Randomly cut springs in a harmonic honeycomb bilayer: the zero-point energy

Atoms of mass 1 on the infinite honeycomb bilayer (one layer directly above the other) have one displacement x each. A site has 3 in-plane bonds and 1 interlayer bond. A bond costs ½K(x_i − x_j)², with K = 2 (in-plane) and 1 (interlayer), and each site has a tether 2x². Independently, with probability 1/4, each in-plane bond is removed.
Bound the quantum ground-state energy per atom, e, with ħ = 1.

Bounds and ranges, including those in percent, are rounded outwards (lower ends down, upper ends up). Gaps and other percentages come from the printed bounds.

Let ξ = 1 or 0 be the factor on an in-plane bond's stiffness, so that ξ_k = ⟨ξᵏ⟩ = 3/4 for every k ≥ 1. With D the force-constant matrix in mass-weighted coordinates, e = ½ tr √D per atom. This is 1.634424 to 1.634425 if every ξ = 1, and 1.112372 to 1.112373 if every ξ = 0. It is jointly concave in the ξ's and, as a trace norm, jointly convex in their square roots. By Jensen's inequality, the uniform crystal with ξ = 3/4 gives e ≤ 1.5236, and that with ξ = 9/16 = ⟨√ξ⟩² gives e ≥ 1.4340. Raising one ξ lowers D^(−1/2), and with it the slope of e in any other, so e is also concave in the probability. Two pure domains thus give e ≥ 3/4 × 1.634424 + 1/4 × 1.112372 ≥ 1.5039.

At most μ₀ = 1 mode per atom can have ω > 0. The moments μ_k = tr Dᵏ per atom are sums over closed walks on the springs. Staying on one has the weight K(1/m_i + 1/m_j), and stepping to another at the same atom ±K/m (a tether is a spring with one end fixed). Using one in-plane bond j times brings a factor ξ_j:
μ₁ = 5 + 6ξ₁ = 19/2
μ₂ = 26 + 60ξ₁ + 24ξ₂ + 24ξ₁² = 205/2
μ₃ = 140 + 468ξ₁ + 360ξ₂ + 360ξ₁² + 96ξ₃ + 288ξ₁ξ₂ + 48ξ₁³ = 4871/4
μ₄ = 776 + 3360ξ₁ + 3696ξ₂ + 3792ξ₁² + 1920ξ₃ + 5760ξ₁ξ₂ + 960ξ₁³ + 384ξ₄ + 1536ξ₁ξ₃ + 864ξ₂² + 1344ξ₁²ξ₂ = 15491

Now 2e sums ω over the modes, and μ_k sums ω²ᵏ. By Hölder's inequality, e ≤ ½√(μ₀μ₁) ≤ 1.5412 and e ≥ ½√(μ₁³/μ₂) ≥ 1.4460. Polynomials that are nonnegative for ω ≥ 0 and have no odd power beyond ω, summed over the modes, do better:
(ω − 3)⁴(ω² + 12ω + 45) = ω⁶ − 45ω⁴ + 1215ω² − 3888ω + 3645 ≥ 0, so 7776e ≤ 3645μ₀ + 1215μ₁ − 45μ₂ + μ₃, or e ≤ 1.5166.
ω(ω − 3)²(ω − 4)²(61ω³ + 854ω² + 4309ω + 8232) = 61ω⁸ − 3194ω⁶ + 64621ω⁴ − 762480ω² + 1185408ω ≥ 0, so 2370816e ≥ 762480μ₁ − 64621μ₂ + 3194μ₃ − 61μ₄, or e ≥ 1.5034.

Such polynomials with n double roots need the moments up to μ_2n, and the best roots are Gauss nodes. The moments are exact, from an expansion in the fluctuations of ξ with the listed number of terms.
n | μ_2n/μ_(2n−1) | terms | e ≥ | e ≤ | gap/upper bound | seconds from n − 1 to n
2 | 12.7 | 77 | 1.5082 | 1.5152 | 0.46% | 0.003
3 | 13.8 | 471 | 1.51349 | 1.51419 | 0.046% | 0.005
4 | 14.4 | 2735 | 1.514047 | 1.514121 | 0.0049% | 0.02
5 | 14.9 | 15495 | 1.514108 | 1.514116 | 0.00053% | 0.07
In all, 1.514108 ≤ e ≤ 1.514116.

The random mixture lies 0.677% to 0.679% above two pure domains. At other probabilities, with n = 7:
probability | μ₁ | μ₂ | e ≥ | e ≤ | excess over domains
0.1 | 10.4 | 121.04 | 1.587061 | 1.587062 | 0.305% to 0.307%
0.5 | 8 | 74 | 1.387245 | 1.387246 | 1.008% to 1.009%
0.75 | 6.5 | 48.5 | 1.253439 | 1.253440 | 0.849% to 0.850%
0.9 | 5.6 | 34.64 | 1.169689 | 1.169690 | 0.438% to 0.440%